Bounds on the spin states of two spin-1/2 ions joined by two ligands at 95°

The cluster has six orbitals and 10 electrons, with model parameters in eV:
- ions A and B: orbital d₁ at ε = −5; U = 8
- ligands L and M: orbitals x and y at ε = −6; U = 4, J = 1.2
Each atom has Σ εᵢnᵢ + U Σ nᵢ↑nᵢ↓, plus Kanamori's (U − 5J/2)nᵢnⱼ − 2J Sᵢ·Sⱼ + J(c†ᵢ↑c†ᵢ↓cⱼ↓cⱼ↑ + h.c.) for each pair of its orbitals. The hopping −t Σσ (c†ᵢσ cⱼσ + h.c.) has t = 1.11 for A(d₁)–L(x) and A(d₁)–M(x); t = −1.11 for B(d₁)–L(x) and B(d₁)–M(x); t = 1.01 for A(d₁)–L(y), B(d₁)–L(y), A(d₁)–M(y) and B(d₁)–M(y); t = −0.1 for A(d₁)–B(d₁).

E(S) is this finite model's lowest energy with total spin S, measured from −34 eV, the rounded minimum without hopping. Which spin is lowest, and how much of the Hilbert space does a proof need?

Bounds are rounded outwards (lower ones down, upper ones up, after a tiny safety margin that can shift even round values). Differences and percentages come from the printed numbers.

Write n(s) for an atom with n electrons and spin s. The atomic multiplets used below are
- A and B: 0(0) at 0; 1(1/2) at −5; 2(0) at −2
- L and M: 2(1) at −11.6; 2(0) at −9.2 and −6.8; 3(1/2) at −12; 4(0) at −12

Sort the states of spin S into classes by the multiplet on each atom, merging classes that differ by a symmetry of the bond pattern. If a state's parts have lengths xₖ, then ⟨H⟩ ≥ Σ fₖxₖ² − 2Σ τₖₗxₖxₗ, where fₖ is class k's atomic energy and τₖₗ, for l < k, is the norm of the hopping between two classes. So this comparison matrix's lowest eigenvalue bounds E(S) from below. The matrix has six classes for S = 0 and four classes for S = 1. Hopping within a class lowers f by the amount shown.

class | A L M B | f | τ to earlier rows, S = 0 | τ to earlier rows, S = 1 | x² at the bound, S = 1 | true weight
1 | 1(1/2) 4(0) 4(0) 1(1/2) | 0 | – | – | 0.613 | 0.625
2 | 2(0) 4(0) 3(1/2) 1(1/2) | 3 | 3.00 to 1, 0.100 within | 3.00 to 1, 0.100 within | 0.341 | 0.333
3 | 2(0) 3(1/2) 3(1/2) 2(0) | 6 | 2.22 to 2 | 2.22 to 2 | 0.025 | 0.022
4 | 2(0) 4(0) 2(1) 2(0) | 6.4 | no such state | 2.12 to 2 | 0.021 | 0.020
5 | 2(0) 4(0) 4(0) 0(0) | 8 | 0.200 to 1, 3.00 to 2 | no such state | – | –
6 | 2(0) 4(0) 2(0) 2(0) | 8.8 | 2.12 to 2 | no such state | – | –
7 | 2(0) 4(0) 2(0) 2(0) | 11.2 | 2.12 to 2 | no such state | – | –

With their entries unrounded, the matrices' lowest eigenvalues are at least −2.697 and −2.241. Next, keep all states below a cut in f. Alone they give an upper bound. Keeping their coupling to the rest, whose own block is replaced by floors from its comparison matrix, gives a lower bound. For S = 1 the cuts keep 1, 9 and 15 of 15 states. The last row is a verified diagonalization, and the others took 0.06 s in all.

method | E(0) | E(1)
classes by charge alone | ≥ −2.584 | ≥ −2.241
classes by multiplet | ≥ −2.697 | ≥ −2.241
cut at 1 eV | [−2.697, 0.001] | [−2.241, 0.001]
cut at 6 eV | [−2.151, −1.853] | [−2.190, −1.858]
cut at 10 eV | [−2.151, −2.150] | [−2.190, −2.189]
all states | [−2.1509, −2.1508] | [−2.1893, −2.1892]

For S = 1 the multiplet bound misses the last row's upper end by 0.0518 eV, or 2.4% of |E(1)|, which measures the gain from hopping. Making the true state's couplings between classes all negative changes nothing, so the slack comes from its parts not attaining the norms and floors. Finer classes needn't help: for S = 0, splitting the charge classes by multiplet lowers the bound. The ground state is a triplet, and the singlet is 38.3 to 38.5 meV higher. Given its upper bound, the rows down to the cut at 6 eV already exclude the other spin shown. Comparing the bounds by multiplet with each other would wrongly favour S = 0.

With every hopping scaled, the bound by multiplet and a numerical eigenvector give these brackets.

factor | E(0) | E(1) | width/|E(1)|
0.25 | [−0.1909, −0.1814] | [−0.1837, −0.1820] | 0.93%
0.5 | [−0.756, −0.666] | [−0.685, −0.673] | 1.8%
1.5 | [−5.153, −3.948] | [−4.124, −4.021] | 2.6%
2 | [−7.804, −5.880] | [−6.136, −5.979] | 2.6%